Delsarte–Yudin bounds for 160 particles on the sphere S⁶ with the Coulomb repulsion 1/r

N = 160 classical particles lie on the unit sphere in ℝ⁷, and r is the chord between two. The energy E sums 1/r over all 12720 pairs, and E₀ is its minimum.

Bounds are rounded outwards (lower ones down, upper ones up). Gaps come from the printed bounds, and shares of the gap are rounded so that they add up.

With t = x·y = 1 − r²/2, a pair has f(t) = 1/(2 − 2t)^(1/2). The zonal polynomials of S⁶ are P₁ = t, P₂ = (7t² − 1)/6, P₃ = (3t³ − t)/2, P₄ = (33t⁴ − 18t² + 1)/16, P₅ = (143t⁵ − 110t³ + 15t)/48, P₆ = (143t⁶ − 143t⁴ + 33t² − 1)/32, … By the addition theorem, each structure factor S_k = 1 + (1/80) Σ_pairs P_k(t) is a sum of squares. For h = Σ c_k P_k,
E = 12800 c₀ − 80 h(1) + Σ_pairs (f − h) + 80 Σ_(k≥1) c_k S_k,
so E₀ ≥ 12800 c₀ − 80 h(1) if h ≤ f and c₁, c₂, … ≥ 0.

Where should h touch f? The uniform moments are ⟨t^j⟩ = 0, 1/7, 0, 1/21, 0, 5/231, 0, … If S₁ to S_m vanished, a particle's 159 partners would have Σ t^j = 160⟨t^j⟩ − 1 = −1, 153/7, −1, 139/21, −1, 569/231, −1, … up to j = m. Rule m, the Gauss or Radau quadrature for these sums, puts w partners at each root t of a polynomial. As f's derivatives are nonnegative, its Hermite interpolant there is an h ≤ f. Each has c_k ≥ 0, and proves E₀ ≥ 80 Σ w f. The last column is the rule's own 1 + Σ w P_(m+1)(t), which no real configuration can make negative. All entries are calculated from the unrounded t and w.
m | polynomial | t (w) | f(t) | lower bound | S_(m+1)
1 | 159t + 1 | −0.006 (159) | 0.7049 | 8966 | −25
2 | (t + 1)(553t − 73) | −1 (19.42), 0.132 (139.58) | 0.5000, 0.7590 | 9251 | −27
3 | 532t² + 21t − 73 | −0.391 (76.62), 0.351 (82.38) | 0.5996, 0.8779 | 9461.0 | −7.4
4 | (t + 1)(657t² − 104t − 73) | −1 (4.15), −0.263 (90.71), 0.422 (64.14) | 0.5000, 0.6291, 0.9299 | 9502.4 | −7.2
5 | 375t³ + 63t² − 111t − 7 | −0.606 (28.93), −0.062 (86.33), 0.499 (43.75) | 0.5580, 0.6863, 0.9995 | 9528.51 | −1.6
6 | (t + 1)(429t³ + 9t² − 117t − 1) | −1 (0.9), −0.529 (37.38), −0.009 (81.29), 0.516 (39.43) | 0.5000, 0.5719, 0.7041, 1.017 | 9531.93 | 0.36
At m = 7, 198t⁴ + 231t³ − 45t² − 63t − 1 has a root outside (−1, 1). Rule 6 has S₈ = 5.1, S₉ = −0.15, S₁₀ = −0.22, S₁₁ = 0.23, S₁₂ = 2.5.

For an explicit h of degree 5, round the nodes to −0.6, −0.6, −0.1, −0.1, 0.5, 0.5 (doubled where h is tangent). Calculated unrounded and shown to 6 decimals, f's divided differences are
order 0: 0.559017, 0.559017, 0.6742, 0.6742, 1, 1
order 1: 0.174693, 0.230366, 0.306454, 0.543, 1
order 2: 0.111346, 0.152177, 0.394243, 0.761666
order 3: 0.081663, 0.220059, 0.612372
order 4: 0.125815, 0.356648
order 5: 0.209848
h = 0.559017 + 0.174693(t + 0.6) + 0.111346(t + 0.6)² + 0.081663(t + 0.6)²(t + 0.1) + 0.125815(t + 0.6)²(t + 0.1)² + 0.209848(t + 0.6)²(t + 0.1)²(t − 0.5)
= 0.706932 + 0.350016t + 0.247879t² + 0.238918t³ + 0.314678t⁴ + 0.209848t⁵
= 0.757328 + 0.461451 P₁ + 0.35959 P₂ + 0.266893 P₃ + 0.152571 P₄ + 0.070439 P₅.
Here f − h = (t + 0.6)²(t + 0.1)²(t − 0.5)² f⁽⁶⁾(ξ)/720 ≥ 0, h(1) = 2.068272 and E₀ ≥ 9528.3.

Rule 6 violates S₉ ≥ 0. Linear programs go further, with h ≤ f proved in interval arithmetic.
degree | k > 6 held at S_k ≈ 0 | nearest shells t (w) with w ≥ 0.01, uncertified | lower bound | next S_k ≤ −0.002 (k ≤ 22) | seconds
9 | 9 | −0.527 (37.48), −0.008 (81.16), 0.516 (39.39) | 9531.95 | S₁₀ = −0.38 | 0.04
10 | 9, 10 | −0.352 (10.49), 0.002 (78.24), 0.518 (39.02) | 9532.09 | – | 0.04

The best of 403 numerical descents has, numerically, 36 kinds of site, with t from −0.999 to 0.673. Its verified energy gives 9532.09 ≤ E₀ ≤ 9533.84. Random positions average 9691.4, so the correlation energy (the amount that the upper bound saves) is 157.6. Relative to the correlation energy, the gap is 360% at degree 1, 179% at 2, 46% at 3, 20% at 4, 3.4% at 5, 1.2% at 6, 1.2% at 9 and 1.1% at 10.

Of the remaining gap of 1.75, Σ (f − h) supplies 54.9% (all shares are uncertified, and from unrounded values). Here the trial's pairs are assigned to the relaxed optimum's nearest shell in t:
r | partners, relaxed | partners, trial | share of gap
0.982 | 39.0 | 39.65 | 42.2%
1.413 | 78.2 | 79.15 | 4.5%
1.645 | 10.5 | 6.43 | 0.2%
1.762 | 30.4 | 33.03 | 4.9%
2.000 | 0.83 | 0.75 | 3.1%
The S_k supply 45.1%. Forbidding P_k at degree 10 adds the last column to the relative gap. A 0 means zero within the solvers' tolerance.
k | c_k | relaxed S_k | trial S_k | share of gap | loss
1 | 0.465 | 0 | 4.4×10⁻⁸ | under 0.1% | 1300%
2 | 0.370 | 0 | 0.00027 | 0.4% | 309%
3 | 0.283 | 0 | 0.0017 | 2.2% | 142%
4 | 0.182 | 0 | 0.0052 | 4.3% | 40%
5 | 0.0939 | 0 | 0.031 | 13.4% | 15%
6 | 0.0267 | 0 | 0.15 | 17.8% | 1.5%
7 | 0 | 0.51 | 0.71 | 0% | 0
8 | 0 | 4.7 | 4.0 | 0% | 0
9 | 0.00342 | 0 | 0.30 | 4.8% | 0.0098%
10 | 0.00743 | 0 | 0.064 | 2.2% | 0.091%

No slack term can exceed the gap, so a ground state has every r ≥ 0.26 (by interval bounds on the last f − h; the trial's least is 0.809) and S₁ ≤ 1.75/(80c₁) ≤ 0.048, or |Σx| ≤ 2.8.